A one-particle bond with moving nuclei: masses 6, 6 and 1 and charges 1/2, 1/2 and −1

In the 3D continuum (ħ = 1), three particles with masses 6, 6 and 1 and charges 1/2, 1/2 and −1 have
H = p₁²/12 + p₂²/12 + p₃²/2 + 1/(4r₁₂) − 1/(2r₁₃) − 1/(2r₂₃).
E is the bottom of the spectrum at zero total momentum, with no exchange symmetry imposed.

Final and intermediate bounds are rounded outwards (lower ones down, upper ones up) unless uncertified, with their coefficients and those of P rounded in the safe direction. The gap comes from the printed bounds.

1. Trial states. Any state's mean energy bounds E from above. With R = r₁₂, take ψ² = Rⁿ exp(−r₁₃ − r₂₃ − (b − 1)R). Integrating out particle 3 leaves R the weight (3 + 3R + R²)Rⁿ⁺²e^(−bR), and a factor 1/r₁₃ replaces the bracket by 3 + 3R. Below, the integrals are in units of n!/bⁿ⁺¹. By parts, ψ = e^(−F) has ⟨pᵢ²⟩ = ⟨∇ᵢ²F⟩/2. With ⟨1/r₂₃⟩ = ⟨1/r₁₃⟩, that gives ⟨p₃²⟩ = ⟨1/r₁₃⟩ and ⟨p₁²⟩ = ⟨p₂²⟩ = ⟨2/r₁₃ + 2(b − 1)/R − n/R²⟩/4. The kinetic energy is T = (7/12)⟨1/r₁₃⟩ + (2(b − 1)⟨1/R⟩ − n⟨1/R²⟩)/24, and the net attraction is V = ⟨1/r₁₃⟩ − (1/4)⟨1/R⟩. The best dilation gives −V²/(4T). A scan up to n = 24 suggests the last of these:
n = 0, b = 1.4: the norm is 6/1.4² + 18/1.4³ + 24/1.4⁴ ≈ 15.8684, and ⟨1/r₁₃⟩ ≈ (6/1.4² + 18/1.4³)/15.8684 ≈ 0.60630 and ⟨1/R⟩ ≈ (3/1.4 + 6/1.4² + 6/1.4³)/15.8684 ≈ 0.46575.
So T ≤ 0.36920, V ≥ 0.48986 and E ≤ −0.48986²/(4·0.36920) ≤ −0.16248.
n = 2, b = 2.3: the norm is 36/2.3² + 180/2.3³ + 360/2.3⁴ ≈ 34.4639, and ⟨1/r₁₃⟩ ≈ (36/2.3² + 180/2.3³)/34.4639 ≈ 0.62673, ⟨1/R⟩ ≈ (9/2.3 + 36/2.3² + 60/2.3³)/34.4639 ≈ 0.45409 and ⟨1/R²⟩ ≈ (3 + 9/2.3 + 12/2.3²)/34.4639 ≈ 0.26641.
So T ≤ 0.39259, V ≥ 0.51320 and E ≤ −0.51320²/(4·0.39259) ≤ −0.16771.

2. Fixed nuclei, from below. Dropping p₁² and p₂² can only lower E (Brattsev and Epstein). With r₁ and r₂ for r₁₃ and r₂₃, in units of length 2, E is at least 1/4 times the least value of ε + 0.5/R, where ε is the lowest level of h = −∇²/2 − 1/r₁ − 1/r₂ with centres R apart. Put ξ = (r₁ + r₂)/R, η = (r₂ − r₁)/R, x = η² and ψ = (ξ + c)^σ·e^(−pξ)P(x), with σ = 2R/(2p) − 1. Then hψ/ψ + 2p²/R² = (GP/P − f)/(2r₁r₂), where y = 1/(ξ + c),
f = σ[2pc + σ + 1 − 2(p(c² − 1) + cσ)y + (σ − 1)(c² − 1)y²] and GP = (1 − x)(p²P − 2P′ − 4xP″) + 4xP′.
By Barta's inequality, P > 0 and GP ≥ P·max f prove that h is at least −2p²/R². P comes from the power series, and a polynomial is nonnegative on [0, 1] if its coefficients' running sums are.
R = 0.89, p = 0.775: σ = 1.78/1.55 − 1 ≈ 0.14839, and c = 0.93 gives f ≤ 0.3844 − 0.0098y + 0.0171y² ≤ 0.3844 for 0 < y ≤ 1/1.93. P = 1 + 0.108x has GP − 0.3844P = 0.000225 + 0.0707273x − 0.0648675x² ≥ 0. So R²ε ≥ −1.20125.
R = 1.3, p = 1.07: σ = 2.6/2.14 − 1 ≈ 0.21495, and c = 0.9 gives f ≤ 0.676 + 0.005y + 0.033y² ≤ 0.688 for 0 < y ≤ 1/1.9. P = 1 + 0.22x has GP − 0.688P = 0.0169 + 0.275618x − 0.251878x² ≥ 0. So R²ε ≥ −2.2898.
R = 2.7, p = 1.88: σ = 5.4/3.76 − 1 ≈ 0.43617, and c = 0.9 gives f ≤ 2.103 − 0.030y + 0.047y² ≤ 2.103 for 0 < y ≤ 1/1.9. P = 1 + 0.71x + 0.14x² has GP − 2.103P = 0.0114 + 0.061894x + 0.490972x² − 0.494816x³ ≥ 0. So R²ε ≥ −7.0688.

3. Between those distances. R²ε is concave, since in units of R the operator R²h is linear in R. So it lies above its chords, and for U = ε + 0.5/R:
R ≤ 0.50: the united atom gives R²ε ≥ −2R², and U ≥ −1.
0.50 to 0.89: R²ε ≥ 0.399 − 1.799R, so U ≥ 0.399/R² − 1.299/R ≥ −1.058, with the minimum at R ≈ 0.614.
0.89 to 1.3: R²ε ≥ 1.161 − 2.655R, so U ≥ 1.161/R² − 2.155/R ≥ −1.001, with the minimum at R ≈ 1.08.
1.3 to 2.7: R²ε ≥ 2.148 − 3.414R, so U ≥ 2.148/R² − 2.914/R ≥ −0.989, with the minimum at R ≈ 1.47.
R ≥ 2.7: ε rises with R (Lieb and Simon), so U ≥ −7.0688/2.7² ≥ −0.970.
So E ≥ −(1/4)·1.058 = −0.2645.

Result: −0.2645 ≤ E ≤ −0.16771. The gap is 57.7% of the trial state's total binding, 0.16771. The continuum starts with the atom of particles 1 and 3, at −(6/7)·(1/2)²/2 = −3/28. So the system is bound by at least 0.06056, against 0.05533 from n = 0. The exact fixed-nucleus curve, which guided each R and p, would give −0.238 as the lower bound (uncertified).